Counting the bound states of the exponential well

In the continuum in three dimensions, H = −∇² + V(r) (ħ = 1, mass ½), with V(r) = −60e^(−r). For E = 0, −6 and −14, limit the number N(ℓ) of levels below E with angular momentum ℓ, and the total Σ(2ℓ + 1)N(ℓ).

Limits and their constants are rounded outwards to the digits shown (lower ones down, upper ones up), before being turned into whole counts. The tables' limits and the percentages come from the printed numbers.

In t = ln r, N(ℓ) counts the levels of −d²/dt² − q below −λ², where λ = ℓ + ½ and q = r²(E − V). At E = 0, q = 60r²e^(−r), which peaks at r ≈ 2.0. As q ≤ 32.49 ≤ 6.5², only ℓ ≤ 5 can count (Hardy). Each nodal interval needs its own share of ∫q₊^p dt, where q₊ = max(q, 0) (Bargmann for p = 1, otherwise Glaser–Martin–Grosse–Thirring):
∫q₊ dt = 60, times 1/2, gives N ≤ 30.00/λ
∫q₊² dt = 1350, times 3/16, gives N ≤ 253.2/λ³
∫q₊⁴ dt = 15946875/16 ≈ 996680, times 945/8192, gives N ≤ 115000/λ⁷
∫√q₊ dt = 4√15 ≈ 15.492, times 2/π, gives N ≤ 9.87, as V is monotonic (Calogero–Cohn)
Solvable wells in t, with y ∝ r^b, give both limits. Morse's c + A(2y − y²) has ⌈(√A − √(λ² − c))/|b| − ½⌉ levels. Pöschl and Teller's c + Ay/(1 + y)² has ⌈(√(A + b²/4) − 2√(λ² − c))/b − ½⌉ levels. A negative count means none. Interval arithmetic proves:
(a) Aimed at ℓ = 4, y = √(r/2) allows q ≥ −87.89 + 120(2y − y²), so N ≥ ⌈21.408 − 2√(λ² + 87.89)⌉.
(b) Aimed at ℓ = 0, y = (r/1.6)² allows q ≥ −3.31 + 124y/(1 + y)², so N ≥ ⌈5.090 − √(λ² + 3.31)⌉.
(c) Aimed at ℓ = 4, y = (r/1.9)^(5/2) allows q ≤ 7.88 + 104y/(1 + y)², so N ≤ ⌈3.610 − 4√(λ² − 7.88)/5⌉ for λ² > 7.88.
(d) Aimed at ℓ = 0, y = (r/1.7)² allows q ≤ 0.04 + 148y/(1 + y)², so N ≤ ⌈5.604 − √(λ² − 0.04)⌉.
The table has the three integral limits that depend on λ, which are to be rounded down, and the lettered ones, which are to be rounded up. Then come the range that all the limits prove, Calogero and Cohn's included, and the true N from a validated node count.
ℓ | p=1 | p=2 | p=4 | (a) | (b) | (c) | (d) | proved | N
0 | 60.0 | 2030 | 14800000 | 2.63 | 3.20 | none | 5.15 | 4–6 | 5
1 | 20.0 | 75.1 | 6740 | 2.41 | 2.73 | none | 4.12 | 3–5 | 4
2 | 12.0 | 16.3 | 189 | 2.002 | 1.99 | none | 3.12 | 3–4 | 3
3 | 8.58 | 5.91 | 17.9 | 1.39 | 1.14 | 1.94 | 2.11 | 2 | 2
4 | 6.67 | 2.78 | 3.08 | 0.60 | 0.23 | 0.80 | 1.11 | 1 | 1
5 | 5.46 | 1.53 | 0.76 | −0.34 | −0.71 | −0.17 | 0.11 | 0 | 0
The total, 55, is bracketed by 4 + 9 + 15 + 14 + 9 = 51 and 6 + 15 + 20 + 14 + 9 = 64. For ℓ ≤ 5, Bargmann alone allows 345, and all the integrals 134. Numerically, as λ rises from ½, N drops at λ ≈ 0.738, 1.975, 3.110, 4.183 and 5.213. These have Σλ ≈ 15.219 and Σλ³ ≈ 253.04, which are 51% and 99.9% of their Lieb–Thirring limits, 30.00 and 253.2.

At E = −6, q = 60r²e^(−r) − 6r², which peaks at r ≈ 1.3 and vanishes at 2.30. As q ≤ 17.51 ≤ 4.5², only ℓ ≤ 3 can count. The integrals are about 24.279, 295.33, 63594 and 8.5779, so N ≤ 12.14/λ, 55.38/λ³, 7336/λ⁷ and 5.47.
(a) Aimed at ℓ = 2, y = (r/1.3)^(5/4) allows q ≥ −2.69 + 20(2y − y²), so N ≥ ⌈3.077 − 4√(λ² + 2.69)/5⌉.
(b) Aimed at ℓ = 0, y = (r/1.3)^(3/2) allows q ≥ −0.29 + 17(2y − y²), so N ≥ ⌈2.248 − 2√(λ² + 0.29)/3⌉.
(c) Aimed at ℓ = 2, y = (r/1.1)³ allows q ≤ 2.35 + 72y/(1 + y)², so N ≤ ⌈2.373 − 2√(λ² − 2.35)/3⌉ for λ² > 2.35.
(d) Aimed at ℓ = 0, y = (r/0.96)^(5/2) allows q ≤ 0.18 + 92y/(1 + y)², so N ≤ ⌈3.370 − 4√(λ² − 0.18)/5⌉.
ℓ | p=1 | p=2 | p=4 | (a) | (b) | (c) | (d) | proved | N
0 | 24.3 | 444 | 940000 | 1.70 | 1.75 | none | 3.16 | 2–4 | 2
1 | 8.10 | 16.5 | 430 | 1.29 | 1.18 | none | 2.22 | 2–3 | 2
2 | 4.86 | 3.55 | 12.1 | 0.68 | 0.54 | 1.06 | 1.40 | 1–2 | 1
3 | 3.47 | 1.30 | 1.15 | −0.02 | −0.12 | 0.28 | 0.60 | 0–1 | 1
The total, 20, is bracketed by 2 + 6 + 5 = 13 and 4 + 9 + 10 + 7 = 30.

At E = −14, q = 60r²e^(−r) − 14r², which peaks at r ≈ 0.88 and vanishes at 1.46. As q ≤ 8.44 ≤ 3.5², only ℓ ≤ 2 can count. The integrals are about 10.801, 62.605, 3107.2 and 5.5825, so N ≤ 5.401/λ, 11.74/λ³, 358.5/λ⁷ and 3.56.
(a) Aimed at ℓ = 0, y = (r/0.88)^(3/2) allows q ≥ −0.37 + 8.6(2y − y²), so N ≥ ⌈1.455 − 2√(λ² + 0.37)/3⌉.
(b) Aimed at ℓ = 2, y = (r/0.85)³ allows q ≤ 2.09 + 25.6y/(1 + y)², so N ≤ ⌈1.260 − 2√(λ² − 2.09)/3⌉ for λ² > 2.09.
(c) Aimed at ℓ = 0, y = (r/0.72)^(5/2) allows q ≤ 0.15 + 38y/(1 + y)², so N ≤ ⌈2.016 − 4√(λ² − 0.15)/5⌉.
ℓ | p=1 | p=2 | p=4 | (a) | (b) | (c) | proved | N
0 | 10.9 | 93.92 | 45900 | 0.93 | none | 1.77 | 1–2 | 2
1 | 3.61 | 3.48 | 20.99 | 0.37 | 0.994 | 0.86 | 1 | 1
2 | 2.17 | 0.76 | 0.59 | −0.27 | −0.09 | 0.05 | 0 | 0
The total, 5, is bracketed by 1 + 3 = 4 and 2 + 3 = 5.